Bazley's bounds for two electrons on a 3-sphere, with truncated Coulomb repulsion

Two electrons on the surface of a 3-sphere in ℝ⁴ have H = −½(∇₁² + ∇₂²) + V, with V = 3/(1 + r) along the chord r, for unit radius. E is the lowest level of symmetry ³Dᵉ, whose states are functions of r times x₁y₁ − x₂y₂.

Bounds are rounded outwards (lower ones down, upper ones up). Gaps come from the printed numbers.

Write the state as f(r) times the free state with orbital momenta 0 and 2. On f, H = 4 + K + V, and means ⟨…⟩ have the weight r⁴(4 − r²)^(3/2) on [0, 2]. Here Krᵏ = ¼k(k + 8) rᵏ − k(k + 3) rᵏ⁻², so Kr² = −10 + 5r² and Kr⁴ = −28r² + 12r⁴. ⟨Krᵏ⟩ = 0 and ⟨r⟩ = μ = (4096/945)/π ≈ 1.379680 give ⟨r²⟩ = 2, ⟨r³⟩ = (24/11)μ, ⟨r⁴⟩ = 14/3, ⟨r⁵⟩ = (768/143)μ, ⟨r⁶⟩ = 12, ⟨r⁷⟩ = (2048/143)μ, ⟨r⁸⟩ = 33 and ⟨r⁹⟩ = (98304/2431)μ.

K has eigenfunctions f₀ = 1, f₁ = 1 − (1/2)r² and f₂ = 1 − (6/5)r² + (3/10)r⁴, at 0, 5 and 12, and ⟨f₁²⟩ = ⟨1 − r² + (1/4)r⁴⟩ = 1 − 2 + 7/6 = 1/6 and ⟨f₂²⟩ = ⟨1 − (12/5)r² + (51/25)r⁴ − (18/25)r⁶ + (9/100)r⁸⟩ = 1 − 24/5 + 238/25 − 216/25 + 297/100 = 1/20. If P projects on the first n, Schwarz's inequality gives Bazley's V ≥ P(PV⁻¹P)⁻¹P. K plus this smaller operator is an n × n matrix with all other levels untouched, so its levels are lower bounds. V⁻¹ = (1 + r)/3 needs
⟨f₀|1 + r|f₀⟩ = ⟨1 + r⟩ = 1 + μ
⟨f₀|1 + r|f₁⟩ = ⟨1 + r − (1/2)r² − (1/2)r³⟩ = 1 + μ − 1 − (12/11)μ = −(1/11)μ
⟨f₁|1 + r|f₁⟩ = ⟨1 + r − r² − r³ + (1/4)r⁴ + (1/4)r⁵⟩ = 1/6 + (23/143)μ
⟨f₀|1 + r|f₂⟩ = ⟨1 + r − (6/5)r² − (6/5)r³ + (3/10)r⁴ + (3/10)r⁵⟩ = −(1/143)μ
⟨f₁|1 + r|f₂⟩ = ⟨1 + r − (17/10)r² − (17/10)r³ + (9/10)r⁴ + (9/10)r⁵ − (3/20)r⁶ − (3/20)r⁷⟩ = −(17/715)μ
⟨f₂|1 + r|f₂⟩ = ⟨1 + r − (12/5)r² − (12/5)r³ + (51/25)r⁴ + (51/25)r⁵ − (18/25)r⁶ − (18/25)r⁷ + (9/100)r⁸ + (9/100)r⁹⟩ = 1/20 + (2887/60775)μ.
Normalized, V⁻¹ ≈ [[0.7932, −0.1024, −0.01438], [−0.1024, 0.7771, −0.1198], [−0.01438, −0.1198, 0.7703]], which is inverted before rounding.
n = 1 gives the level 3/(1 + μ) ≈ 1.261 < 5, so E − 4 ≥ 1.260.
For n = 2, inverting and adding K gives [[1.2825, 0.1690], [0.1690, 6.3090]], with lowest eigenvalue 3.79575 − √(2.51325² + 0.1690²) ≈ 1.277 < 12, so E − 4 ≥ 1.276.
For n = 3, inverting and adding K gives [[1.2845, 0.1772, 0.0515], [0.1772, 6.3428, 0.2121], [0.0515, 0.2121, 13.3322]], with lowest eigenvalue 1.278 < 21, so E − 4 ≥ 1.278.

Rayleigh–Ritz in the same functions gives upper bounds. Here are the bounds on E − 4, with gaps relative to V's shift of this level, about 1.28.
n | lower | upper | gap
1 | 1.260 | 1.285 | 2.0%
2 | 1.2768 | 1.2787 | 0.15%
4 | 1.278345 | 1.278430 | 0.0066%
8 | 1.2784231 | 1.2784252 | 0.00016%
16 | 1.278425076 | 1.278425105 | 2.3×10⁻⁶%
32 | 1.27842510407 | 1.27842510437 | 2.3×10⁻⁸%
Altogether 5.27842510407 ≤ E ≤ 5.27842510437.